Moment bounds for a tetrahedron of two-orbital ions with four electrons

The cluster has eight orbitals and four electrons, with model parameters in eV:
- ions A, B, C and D: orbitals a and b at ε = 0; U = 2.5, J = 0.5
Each atom has Σ εᵢnᵢ + U Σ nᵢ↑nᵢ↓, plus Kanamori's (U − 5J/2)nᵢnⱼ − 2J Sᵢ·Sⱼ + J(c†ᵢ↑c†ᵢ↓cⱼ↓cⱼ↑ + h.c.) for each pair of its orbitals. The hopping −t Σσ (c†ᵢσ cⱼσ + h.c.) has t = 1.4 for A(a)–B(a), B(a)–C(a), C(a)–D(a), A(a)–D(a), A(a)–C(a) and B(a)–D(a); t = 0.35 for A(b)–B(b), B(b)–C(b), C(b)–D(b), A(b)–D(b), A(b)–C(b) and B(b)–D(b).

E(S) is this finite model's lowest energy with total spin S. Do high-degree operators on single atoms or bilinears between atoms give the better lower bound?

Bounds are rounded outwards (lower ones down, upper ones up, after a tiny safety margin that can shift even round values). Gaps and percentages come from the printed numbers.

Writing n(s) for n electrons with spin s, the interacting atoms have these lowest energies at and near their fillings:
- A, B, C and D: 0(0) at 0; 1(1/2) at 0; 2(0) at 2; 2(1) at 1

Without hopping, a lowest state has 1(1/2) on A, 1(1/2) on B, 1(1/2) on C and 1(1/2) on D, at 0. With it, numerical eigenvectors give E(0) ≤ −8.4948, E(1) ≤ −7.4457 and E(2) ≤ −3.8338. For certified lower bounds we minimize ⟨H⟩ over symmetric moments that make ⟨X†Y⟩ positive semidefinite for X and Y in one list for the whole cluster, in a state annihilated by Σnᵢ − 4, by the total Sᶻ − S and S⁺, and by operators that lead to an impossible sector. The list always has 1, c, c† and the bilinears within each atom.

One route adds the bilinears between atoms, which gives the D, Q and G conditions. The other makes each interacting atom's density matrix positive, and adds the spin-½ parts of its cubic operators c†cc and quintic ones c†c†ccc, with adjoints, in which just one orbital, a hopping one, appears an odd number of times. For example, with A's orbitals numbered in order, the commutator of c₁↑ with that atom's energy is 2.5n₁↓c₁↑ + n₂↑c₁↑ + 1.5n₂↓c₁↑ − 0.5S⁻₂c₁↓ + 0.5c†₁↓c₂↓c₂↑. Spin dressing adds Sᶻc↑ + S⁻c↓, with an ion's spin and another atom's hopping electron.

constraints | moments for each S | seconds | E(0) ≥ | E(1) ≥ | E(2) ≥ | gap/|E(0)|
atomic density matrices | 27, 51, 51 | 0.2 | −10.501 | −9.101 | −4.551 | 24%
those + cubic | 55, 107, 107 | 0.3 | −8.691 | −7.565 | −3.8522 | 2.3%
those + cubic + quintic | 115, 227, 227 | 0.8 | −8.5202 | −7.4868 | −3.8522 | 0.30%
DQG | 55, 116, 116 | 0.4 | −8.5242 | −7.4640 | −3.8588 | 0.35%
DQG + atomic density matrices | 58, 121, 121 | 0.4 | −8.5242 | −7.4640 | −3.8588 | 0.35%
both routes | 138, 281, 281 | 1.7 | −8.5028 | −7.4529 | −3.8347 | 0.094%
both + spin dressing | 172, 355, 355 | 2.8 | −8.5021 | −7.4524 | −3.8347 | 0.086%

For the singlet, which hopping takes down to −8.49 eV, the two routes do about equally well. The trial states put the triplet 1049.1 meV above the singlet, and the table proves at least 1042.4 meV. These are some uncertified optimal moments for S = 0, each rounded on its own, where a hop is Σσ (c†c + h.c.).

mean of | first row | with cubic | DQG | last row | trial state, symmetrized
electrons in A(a) | 0.500 | 0.521 | 0.501 | 0.501 | 0.500
electrons in A(b) | 0.500 | 0.479 | 0.499 | 0.499 | 0.500
spin squared on A | 0.750 | 0.669 | 0.679 | 0.672 | 0.670
hop A(a)–B(a) | 1.000 | 0.974 | 0.977 | 0.979 | 0.980
hop A(b)–B(b) | 1.000 | 0.914 | 0.911 | 0.914 | 0.916
spin product of A and B | −0.250 | −0.223 | −0.226 | −0.224 | −0.223

Scaling every hopping changes the comparison as follows.

S | factor | E(S) ≤ | with cubic | gap | DQG | gap
0 | 0.25 | −1.2292 | −1.454 | 18% | −1.3288 | 8.1%
0 | 0.5 | −3.5178 | −3.744 | 6.4% | −3.5822 | 1.8%
0 | 2 | −18.7931 | −18.941 | 0.79% | −18.8049 | 0.063%
0 | 4 | −39.6620 | −39.7578 | 0.24% | −39.6671 | 0.013%
1 | 0.25 | −1.0507 | −1.284 | 22% | −1.1234 | 6.9%
1 | 0.5 | −3.0664 | −3.254 | 6.1% | −3.1052 | 1.3%
1 | 2 | −16.4432 | −16.5127 | 0.42% | −16.4522 | 0.055%
1 | 4 | −34.5863 | −34.6246 | 0.11% | −34.5909 | 0.013%
2 | 0.25 | −0.5485 | −0.6342 | 16% | −0.6083 | 11%
2 | 0.5 | −1.5977 | −1.6335 | 2.2% | −1.6413 | 2.7%
2 | 2 | −8.3662 | −8.3764 | 0.12% | −8.3794 | 0.16%
2 | 4 | −17.4579 | −17.4634 | 0.032% | −17.4647 | 0.039%